The Neumann gap of a dodecomino

· A · · ·
B C · D E
F G H I J
K · L · ·

With ∂ψ/∂n = 0 on the boundary of these 12 unit squares, the continuum −∇² has λ₁ = 0. Bound λ₂. How good are the upper bounds from its area and moments?

Bounds are rounded outwards (lower ones down, upper ones up). Widths and ratios come from the printed bounds.

Let m be the mean of ψ on a square. Over adjacent pairs, Σ(m − m′)² ≤ ∫|∇ψ|², and the variance within the squares is at most ∫|∇ψ|²/π². Adding the variances between and within them gives 1/λ₂ ≤ 1/a + 1/π², where a is the gap of the squares' graph Laplacian.

Dropping BF and EJ leaves a tree. Join every pair of squares by its path. By Cauchy–Schwarz, 12/a is at most the largest total length of the paths through one link.

link | smaller side | sizes | each side's summed distances to it | total length
GH | ABCFGK | 6, 6 | 8, 9 | 6×6 + 6×8 + 6×9 = 138
HI | DEIJ | 4, 8 | 4, 15 | 4×8 + 8×4 + 4×15 = 124
CG | ABC | 3, 9 | 2, 18 | 3×9 + 9×2 + 3×18 = 99
DI | DE | 2, 10 | 1, 24 | 2×10 + 10×1 + 2×24 = 78
FG | FK | 2, 10 | 1, 20 | 2×10 + 10×1 + 2×20 = 70
DE | E | 1, 11 | 0, 34 | 11 + 34 = 45
FK | K | 1, 11 | 0, 30 | 11 + 30 = 41
AC | A | 1, 11 | 0, 28 | 11 + 28 = 39
BC | B | 1, 11 | 0, 28 | 11 + 28 = 39
IJ | J | 1, 11 | 0, 26 | 11 + 26 = 37
HL | L | 1, 11 | 0, 22 | 11 + 22 = 33

So a ≥ 2/23 and λ₂ ≥ 0.0861. The full Laplacian has the diagonal (1, 2, 3, 2, 2, 3, 3, 3, 3, 2, 1, 1). With 0.147 taken off it, the pivots are 0.853, 1.85, 1.14, 1.85, 1.31, 2.06, 0.922, 1.77, 1.53, −0.213, 0.118, 0.043. Only J's is negative, so a > 0.147 and λ₂ ≥ 0.144. From above, try a bilinear ψ with these corner values:

  · −15 −15   ·   ·   ·
−14 −14 −14  18  19  20
−14 −12  −6  12  18  20
−15 −12   0   7  17  20
−15 −15   5   3   ·   ·

Summed from A to L, ∫|∇ψ|² = (6 + 16 + 240 + 172 + 16 + 40 + 576 + 1060 + 454 + 40 + 36 + 120)/6 = 1388/3, ∫ψ² = (7572 + 6568 + 4872 + 10180 + 13348 + 6340 + 2304 + 880 + 6784 + 12676 + 7326 + 546)/36 = 19849/9 and ∫ψ = 3/4. Without its mean, ψ gives λ₂ ≤ 0.210. On triangles of diameter h, Crouzeix–Raviart elements with Liu's correction, and conforming linear ones, give these lower and upper bounds:

h | edges | lower | upper | width/upper | time
1 | 83 | 0.158 | 0.219 | 28% | 10 ms
1/2 | 310 | 0.175 | 0.200 | 13% | 20 ms
1/4 | 1196 | 0.1822 | 0.1919 | 5.1% | 40 ms
1/8 | 4696 | 0.1851 | 0.1890 | 2.1% | 0.3 s (also bounding λ₃ to λ₆)

From the picture's lower left corner, the centroid is (9/4, 11/6), the variances of x and y are 101/48 and 29/36, and their covariance is 1/12. So x, less its mean, gives λ₂ ≤ 0.476, which is 2.5 times the table's 0.1890. The disc of equal area (Szegő–Weinberger) gives 1.8412²π/12 ≤ 0.888, or 4.7 times.